An electron in a layer with image forces, a magnetic field and a Robin wall: Temple and Lehmann bounds

In effective atomic units, H = −½ d²/dz² − 0.25/z + ½(z − 1)² acts in the 1D continuum region 0 < z < 2, with ψ = 0 at z = 0 and ∂ψ/∂z = 0.25ψ at z = 2. The 1/z term is the attraction to an image charge. A magnetic field B = 1 lies in the plane of the walls, and the momentum along them centres its parabola at z = 1. Enclose E, the lowest level.

Bounds, including intermediate ones, are rounded outwards (lower ones down, upper ones up). Gaps and percentages come from the printed numbers.

If E < ρ ≤ E₂, the second level, then (H − E)(H − ρ) ≥ 0. That gives Temple's E ≥ ⟨H⟩ − variance/(ρ − ⟨H⟩) whenever ⟨H⟩ < ρ. A polynomial with one node whose local energy Hψ/ψ is proved to exceed 2.46 shows that E₂ does too. Rounding down, take ρ = 2.4.

Put z = 2x and write ψ = f(x). On 0 < x < 1,
  Hf = [−x f″ − (1 − 4x + 16x² − 16x³)f]/(8x).
The measure is dx, and f needs f(0) = 0 and f′(1) = ½f(1). The first three basis functions are
  f₁ = 3x − x²,  Hf₁ = −1/8 + (13/8)x − (13/2)x² + 8x³ − 2x⁴
  f₂ = 5x² − 3x³,  Hf₂ = −5/4 + (13/8)x + (23/8)x² − (23/2)x³ + 16x⁴ − 6x⁵
  f₃ = 7x³ − 5x⁴,  Hf₃ = −(21/4)x + (53/8)x² + (33/8)x³ − (33/2)x⁴ + 24x⁵ − 10x⁶
i, j | ⟨fᵢ, fⱼ⟩ | ⟨fᵢ, Hfⱼ⟩ | ⟨Hfᵢ, Hfⱼ⟩
1, 1 | 17/10 | 841/3360 | 355/4032
1, 2 | 29/20 | 211/840 | 14087/80640
2, 2 | 9/7 | 1249/3360 | 41249/63360
1, 3 | 131/105 | 2497/10080 | 57503/221760
2, 3 | 191/168 | 131/315 | 643331/887040
3, 3 | 37/36 | 12571/24640 | 3138397/2882880

Alone, f₁ has ⟨H⟩ = 841/5712 ≈ 0.1472 and variance 0.03011. Subtracting 0.03011/2.253 ≈ 0.0134 gives E ≥ 0.1338.
The 2×2 secular equation 313152ε² − 847824ε + 112691 = 0 has roots 0.14018 and 2.5673 (rounded up), so E ≤ 0.14018. Lehmann's vector, which maximizes the Temple bound, is near
  f = 15f₁ − f₂ = 45x − 20x² + 3x³,
  Hf = −5/8 + (91/4)x − (803/8)x² + (263/2)x³ − 46x⁴ + 6x⁵,
with ⟨H⟩ = 82577/571680 ≈ 0.1444 and variance 0.02386. Subtracting 0.02386/2.256 ≈ 0.0106 gives E ≥ 0.1338.
The 3×3 secular equation ε³ − 10.77615ε² + 21.74932ε − 2.797031 ≈ 0 has roots 0.13791, 2.4888 and 8.1495 (rounded up), so E ≤ 0.13791. Lehmann's vector is near
  f = 3f₁ − f₃ = 9x − 3x² − 7x³ + 5x⁴,
  Hf = −3/8 + (81/8)x − (209/8)x² + (159/8)x³ + (21/2)x⁴ − 24x⁵ + 10x⁶,
with ⟨H⟩ ≈ 0.14437 and variance 0.01594. Subtracting 0.01594/2.256 ≈ 0.00707 gives E ≥ 0.13730.

More polynomials close the gap, which is given relative to Δ = E₂ − E ≈ 2.32:
functions | Ritz upper | Temple with Ritz's vector | Lehmann lower | gap/Δ | seconds
1 | 0.148 | 0.133 | 0.133 | 0.0065 | 0.003
2 | 0.1402 | 0.1315 | 0.1339 | 0.0027 | 0.003
3 | 0.13791 | 0.13613 | 0.13733 | 2.5e-4 | 0.004
4 | 0.137797 | 0.137690 | 0.137744 | 2.3e-5 | 0.006
6 | 0.13779200 | 0.13779159 | 0.13779175 | 1.1e-7 | 0.008
8 | 0.13779198179 | 0.13779198099 | 0.13779198143 | 1.6e-10 | 0.01

At ρ = 2.4, raising the lower bound from 0.13733 to 0.13779198143 closes 80% of the 3-function gap.

Local-energy bounds on the same level with ∂ψ/∂z = −σψ at z = 2:
σ | lower | upper
0 | 0.2514 | 0.2515
0.5 | 0.4168 | 0.4169
5 | 0.8180 | 0.8181
∞ (ψ = 0) | 0.9881 | 0.9882